When does a Dirac level dive? Critical couplings of a uniform ball of charge in two dimensions

In the continuum in two dimensions (ħ = c = 1, unit mass), the radial Dirac equations are G′ + κG/r = (1 + E − V)F and F′ − κF/r = (1 − E + V)G. Here V = −ζf, with f = (3 − r²/0.0004)/0.04 for r < 0.02 and 1/r beyond. For κ = −1/2, 1/2 and −3/2, bound the ζ at which the lowest level reaches the lower continuum, E = −1. Errors are relative to that ζ.

Bounds are rounded outwards (lower ones down, upper ones up). Errors come from the printed numbers.

At E = −1, eliminating F leaves the form ∫[(G′ + κG/r)²/(ζf) + (2 − ζf)G²] dr, which is positive until the level dives. Completing the square with any y(r) gives ζ ≥ inf L, where L = (2 + y′ − 2κy/r)/((1 + y²)f). Setting the form to zero for a trial G, with averages in G², gives ζ ≤ (1 + √(1 + PK))/P, with P = ⟨f⟩ and K = ⟨(G′/G + κ/r)²/f⟩. From a simple start, and with coefficients from convex optimization, each step adds the term that does best and can be rounded and proved in interval arithmetic, with near ties going to the shorter formula. A few of the others, picked by rank, are compared with it, using unrounded and uncertified optima. The tables give L at a few radii, the lower bound's error, and the time to round and prove it. Errors are measured from the middle of a validated node count's interval.

Take κ = −1/2.
1. With y = 1, L = (2 + 1/r)/(2f) ≥ 0.519, tightest at r ≈ 0.020.
2. Adding ln(1 + 200r) removes 78% of the error. That gain would be 96% as large with 1/(0.05 + r) and 44% with r/√(0.04 + r²). The constant drops out. With y = 0.4 ln(1 + 200r), y′ + y/r = 0.4 ln(1 + 200r)/r + 80/(1 + 200r) and L ≥ 0.707, tightest at r ≈ 0.019 and 0.23.
3. Adding r e^(−100r) removes 43% of the error. That gain would be 91% as large with r/(0.0001 + r²) and under 1% with e^(−50r). With y = 0.378 ln(1 + 200r) − 39r e^(−100r), y′ + y/r = 0.378 ln(1 + 200r)/r + 75.6/(1 + 200r) + 78(50r − 1)e^(−100r) and L ≥ 0.73, tightest at r ≈ 0.014 and 0.18.
A node count gives 0.7602 < ζ < 0.7603.
step | L(0.004) | L(0.018) | L(0.06) | L(0.22) | L(1) | error | time
1 | 1.703 | 0.526 | 0.560 | 0.720 | 1.500 | 32% | 10 ms
2 | 1.347 | 0.709 | 0.738 | 0.709 | 0.822 | 7.0% | 40 ms
3 | 0.769 | 0.741 | 0.758 | 0.732 | 0.873 | 4.0% | 0.1 s
G = √r e^(−9.8r) has P ≈ 16.9969 and K = ⟨9.8²/f⟩ ≈ 9.81804, so ζ ≤ 0.822 (8.1%). G = √r e^(−4.7√r) has P ≈ 12.0308 and K = ⟨(2.35/√r)²/f⟩ ≈ 5.72687, so ζ ≤ 0.779 (2.5%).

Take κ = 1/2.
1. With y = −1, L = (2 + 1/r)/(2f) ≥ 0.519, tightest at r ≈ 0.020.
2. Adding 1/√r removes 70% of the error. That gain would be 95% as large with 1/r. With y = 0.4 − 0.244/√r, y′ − y/r = −0.4/r + 0.366/r^(3/2) and L ≥ 0.795, tightest at r ≈ 0.018 and 0.18.
3. Adding r/(0.02 + r) removes 69% of the error. That gain would be 88% as large with r/√(0.0025 + r²). With y = 8.6 − 21/(23√r) − 7.3r/(0.02 + r), y′ − y/r = −8.6/r + 63/(46r^(3/2)) + 7.3r/(0.02 + r)² and L ≥ 0.876, tightest at r ≈ 0.0056, 0.015 and 0.095.
A node count gives 0.9123 < ζ < 0.9124.
step | L(0.003) | L(0.014) | L(0.042) | L(0.15) | L(0.8) | error | time
1 | 2.252 | 0.585 | 0.542 | 0.650 | 1.300 | 43% | 10 ms
2 | 1.614 | 0.823 | 0.905 | 0.803 | 1.584 | 13% | 60 ms
3 | 0.899 | 0.877 | 0.925 | 0.885 | 1.224 | 4.0% | 0.2 s
G = r^(3/2) e^(−21r) has P ≈ 13.8864 and K = ⟨(2/r − 21)²/f⟩ ≈ 14.7131, so ζ ≤ 1.104 (21%). G = r² e^(−14r^(1/3)) has P ≈ 9.88437 and K = ⟨(2.5/r − 14/(3r^(2/3)))²/f⟩ ≈ 6.81748, so ζ ≤ 0.938 (2.8%).

Take κ = −3/2.
1. With y = 1, L = (2 + 3/r)/(2f) ≥ 1.51, tightest at r ≈ 0.020.
2. Adding 1/(0.02 + r) removes 73% of the error. That gain would be 93% as large with r/(0.0001 + r²). With y = 1.36 − 0.027/(0.02 + r), y′ + 3y/r = 4.08/r − 1.35(3 + 100r)/(r(1 + 50r)²) and L ≥ 1.651, tightest at r ≈ 0.019 and 0.13.
A node count gives 1.7029 < ζ < 1.7030.
step | L(0.01) | L(0.025) | L(0.062) | L(0.17) | L(0.6) | error | time
1 | 2.20 | 1.52 | 1.56 | 1.67 | 2.10 | 11% | 9 ms
2 | 2.041 | 1.688 | 1.680 | 1.659 | 1.900 | 3.1% | 0.1 s
G = r^(3/2) e^(−31r) has P ≈ 20.2208 and K = ⟨31²/f⟩ ≈ 62.0607, so ζ ≤ 1.803 (5.9%). G = r² e^(−16r^(1/3)) has P ≈ 14.4474 and K = ⟨(0.5/r − 16/(3r^(2/3)))²/f⟩ ≈ 39.0636, so ζ ≤ 1.716 (0.77%).

The local and trial bounds alone prove that κ = −1/2 dives before κ = 1/2, and prove that κ = 1/2 dives before κ = −3/2.